The mixture A₃B₂ in a three-dimensional trap, with Coulomb forces

Three bosons A of mass 1 and two bosons B of mass 6 move in ℝ³, each with p²/2m + ½mx² (ħ = ω = 1). A pair at distance r has V = 0.25/r for AA, V = 0.25/r for AB and V = 0.25/r for BB. E is the ground-state energy.

Bounds, including those on the pairs' levels, are rounded outwards (lower ones down, upper ones up). The gap and percentages come from the printed numbers.

The total mass is 3 + 12 = 15. Post's identity makes H − 3/2 a sum of pair terms ½wp² + ½kr² + V, with k = mm′/15 and w = (m + m′)²/(15mm′). Bazley's projection certifies their levels.
pair | number | k | w | √(wk) | first order | level ≥
AA | 3 | 1/15 | 4/15 | 0.1333 | 0.2000 + 0.1995 | 0.3710
AB | 6 | 2/5 | 49/90 | 0.46667 | 0.7000 + 0.2612 | 0.9449
BB | 1 | 12/5 | 4/15 | 0.8000 | 1.2000 + 0.4886 | 1.6557
So E ≥ 1.5 + 3 × 0.3710 + 6 × 0.9449 + 1.6557 = 9.9381.

The internal kinetic energy of A₃ and B₂ can be reshared, since any normalized mix of pᵢ − P/N, pⱼ − P′/N′ and two species' relative momentum is conjugate to r, with P and P′ their total momenta. A share s from N bosons of total mass M gives like pairs w = 4s/M, and n unlike pairs √w = Σ√(s(N − 1)²/Mn) + √((M + M′)²/15MM′n). A gives 0.15 (was 1/5) to AA and 0.85 (was 4/5) to AB; B gives 0.21 (was 1/5) to AB and 0.79 (was 4/5) to BB (0.53 s to optimize).
pair | w, rounded down | √(wk) | first order | level ≥
AA | 0.15 × 4/3 ≥ 0.20000 | 0.11547 | 0.1732 + 0.2143 | 0.3516
AB | [√(0.85 × 2/9) + √(0.21 × 1/72) + √(5/72)]² ≥ 0.56571 | 0.47569 | 0.7135 + 0.2587 | 0.9565
BB | 0.79 × 1/3 ≥ 0.26333 | 0.7950 | 1.1925 + 0.4901 | 1.6494
Now E ≥ 1.5 + 3 × 0.3516 + 6 × 0.9565 + 1.6494 = 9.9432.

From above take exp(−½Σar²), with a = 0.039 for AA, 0.34 for AB and 2 for BB. A pair has ⟨r²⟩ = (3/2)R and ⟨1/r⟩ = 2/√(πR), where R is its resistance in a network of conductances a. Modes within A have stiffness 3 × 0.039 + 2 × 0.34 = 0.797 and within B have stiffness 3 × 0.34 + 2 × 2 = 5.02. Energies are rounded up.
pair | R | (3/4)a(1/m + 1/m′) | (3/4)kR | ⟨V⟩ | all such pairs
AA | 2/0.797 ≈ 2.50941 | 0.05850 | 0.12548 | 0.17808 | 1.08618
AB | (2/3)/0.797 + (1/2)/5.02 + 1/2.040 ≈ 1.4263 | 0.29750 | 0.42789 | 0.23621 | 5.76960
BB | 2/5.02 ≈ 0.39841 | 0.50000 | 0.71714 | 0.44693 | 1.66407
With the centre of mass, E ≤ 10.0199.

So 9.9432 ≤ E ≤ 10.0199. The gap 0.0767 is 3.2% of the trial state's Σ|⟨V⟩| = 2.40, and resharing closed 6% of Post's. Gaussians of the unrounded widths overshoot the reshared levels by totals of 0.0352 for AA, 0.0305 for AB and 0.0104 for BB, leaving 0.0006 for the trial state's extra kinetic energy and rounding.

Scaling every V gives:
V for AB | A's share to AB | Post | reshared | upper
0.05/r | 0.82 | 8.020 | 8.021 | 8.026
1/r | 0.83 | 15.712 | 15.713 | 16.453